Is there a gap in a chain of 4 species with biased exchange?

Each site of an infinite chain has the states |0⟩, |1⟩, |2⟩, |3⟩, and H = Σhᵢ, where hᵢ acts on 2 consecutive sites as P₁ + P₂ + P₃ + P₄ + P₅ + P₆ + (1/4)P₇, with orthogonal projectors on
P₁: |01⟩ − 4|10⟩
P₂: |02⟩ − 2|20⟩
P₃: |03⟩ − 4|30⟩
P₄: |12⟩ − 3|21⟩
P₅: |13⟩ − 2|31⟩
P₆: |23⟩ − 3|32⟩
P₇: the span of |11⟩, |22⟩
Bound Δ, the infimum of the positive spectrum over all finite defects and domain walls between zero-energy states.

All bounds are rounded outwards (lower ones down, upper ones up). The percentage width comes from the printed bounds.

The moves conserve the counts N(1), N(2) and N(3). Up to period 3, the repeating patterns on which no term acts are 0 and 3.

Upper bounds. H maps a finite defect in such patterns only to other shapes and positions of it, and any positive level among these is at least Δ (z is the Bloch phase per step, tried at ±1). A search of hundreds of defects for low levels gave these examples:
- …000 1 000… only hops, in steps of 1. On it 17H = 17 − 4z − 4z⁻¹. At z = 1 this is 9/17.
- …333 2 333… only hops, in steps of 1. On it 10H = 10 − 3z − 3z⁻¹. At z = 1 this is 2/5.
- …000 2 000… only hops, in steps of 1. On it 5H = 5 − 2z − 2z⁻¹. At z = 1 this is 1/5.
- …000 22 333… reaches more than 1000 shapes. Keeping 3, 10, 40, 200, 1000 of them, always adding the narrowest neighbour (widths up to 3, 4, 5, 7, 8), and minimizing ⟨H²⟩/⟨H⟩, which ignores zero modes, gives Δ ≤ 0.565, 0.315, 0.208, 0.155, 0.1477.

On 3 sites, h₁+h₂ splits the strings on which it acts into connected classes. Those with the lowest nonzero levels are:
011 101 110: [[21,−16,0], [−16,68,−16], [0,−16,81]]/68, characteristic polynomial 4624x³ − 11560x² + 8125x − 1317, eigenvalues 0.231, 0.902, 1.37
012 021 102 120 201 210: [[27,−51,−40,0,0,0], [−51,187,0,0,−68,0], [−40,0,194,−68,0,0], [0,0,−68,153,0,−51], [0,−68,0,0,146,−40], [0,0,0,−51,−40,313]]/170, characteristic polynomial x(x − 2)(425x² − 850x + 351)², eigenvalues 0, (85 − √1258)/85 (×2), (85 + √1258)/85 (×2), 2
022 202 220 (and 1 more with this spectrum): [[9,−8,0], [−8,20,−8], [0,−8,21]]/20, characteristic polynomial 400x³ − 1000x² + 661x − 93, eigenvalues 0.192, 0.804, 1.50
111 (and 1 more with this spectrum): 1/2
112 121 211 (and 2 more with this spectrum): [[7,−6,0], [−6,20,−6], [0,−6,23]]/20, characteristic polynomial 400x³ − 1000x² + 689x − 107, eigenvalues 0.219, 0.863, 1.42
123 132 213 231 312 321: [[2,−3,−3,0,0,0], [−3,11,0,0,−4,0], [−3,0,11,−4,0,0], [0,0,−4,9,0,−3], [0,−4,0,0,9,−3], [0,0,0,−3,−3,18]]/10, characteristic polynomial x(x − 2)(100x² − 200x + 83)², eigenvalues 0, (10 − √17)/10 (×2), (10 + √17)/10 (×2), 2

A short certificate, checked exactly, is M = {h₁,h₂} + ΣᵢΣ_P aᵢ(P) g(P) Pᵢ ≥ 0, where h = Σg(P) P:
projector | g | a₁, a₂ | g − Σa
P₁ | 1 | 0.8, 0.1 | 0.1
P₂ | 1 | 0.65, 0.25 | 0.1
P₃, P₄ | 1 | 0.4, 0.5 | 0.1
P₅ | 1 | 0.25, 0.65 | 0.1
P₆ | 1 | 0.2, 0.7 | 0.1
P₇ | 1/4 | 0.08, 0.07 | 0.1
The anticommutators have total weight 1 at distance 1, as in H², and farther terms commute and have products ≥ 0. So the translates of M add up to at most H² − 0.1H, and Δ ≥ 0.1.

Lower bounds. Let εₘ be the least nonzero level of m consecutive terms with open ends. Terms more than 1 apart commute, so their products are ≥ 0, and ‖h‖ ≤ 1. Squaring the block and adding its translates, as Knabe did, then gives Δ ≥ (mεₘ − 1)/(m − 1), which no length below makes positive. Gosset and Mozgunov's weights j(m + 1 − j) on the terms give (35/32)(ε₅ − 1/7) at m = 5. More flexibly, a semidefinite program makes Σᵢⱼhᵢhⱼ/(m − |i − j|) − γΣhᵢ/m + Y⊗1 − 1⊗Y ≥ 0 on the block, where Y acts on the excited states of m − 1 terms, within each class of strings that they connect. Over all translates Y cancels and only distant products are missing, so H² ≥ γH and Δ ≥ γ.
m | largest matrix | εₘ ≥ | in the class of | Gosset–Mozgunov | unknowns in Y | γ | seconds
2 | 6 | 0.1923 | 022 | none | 8 | 0.137 | 0.08
3 | 24 | 0.1715 | 0223 | none | 116 | 0.1421 | 0.2
4 | 60 | 0.1562 | 00223 | none | 1358 | 0.1428 | 2
5 | 180 | 0.1503 | 000223 | 0.00814 | – | not run | 0.2

What mattered at m = 4. Each version of that inequality is limited by a worst block state (uncertified), whose products at distance 0, 1, … add up to about the best γ, in units of its energy.
version | % of its energy in the leading parts of h | products by distance | γ
Y = 0 | P₇: 59.2, P₂: 20.4, P₅: 20.4 | 0.5558, −0.4855, 0.0002, ≈0 | 0.0704
no products beyond distance 1 | P₇: 78, P₂: 18, P₆: 4, the rest: <1 | 0.413, −0.274 | 0.1384
full | P₇: 78, P₂: 19, P₆: 3, the rest: <1 | 0.413, −0.272, 0.002, 0.0002 | 0.1428

So 0.1428 ≤ Δ ≤ 0.1477, a width of 3.3% of the upper bound.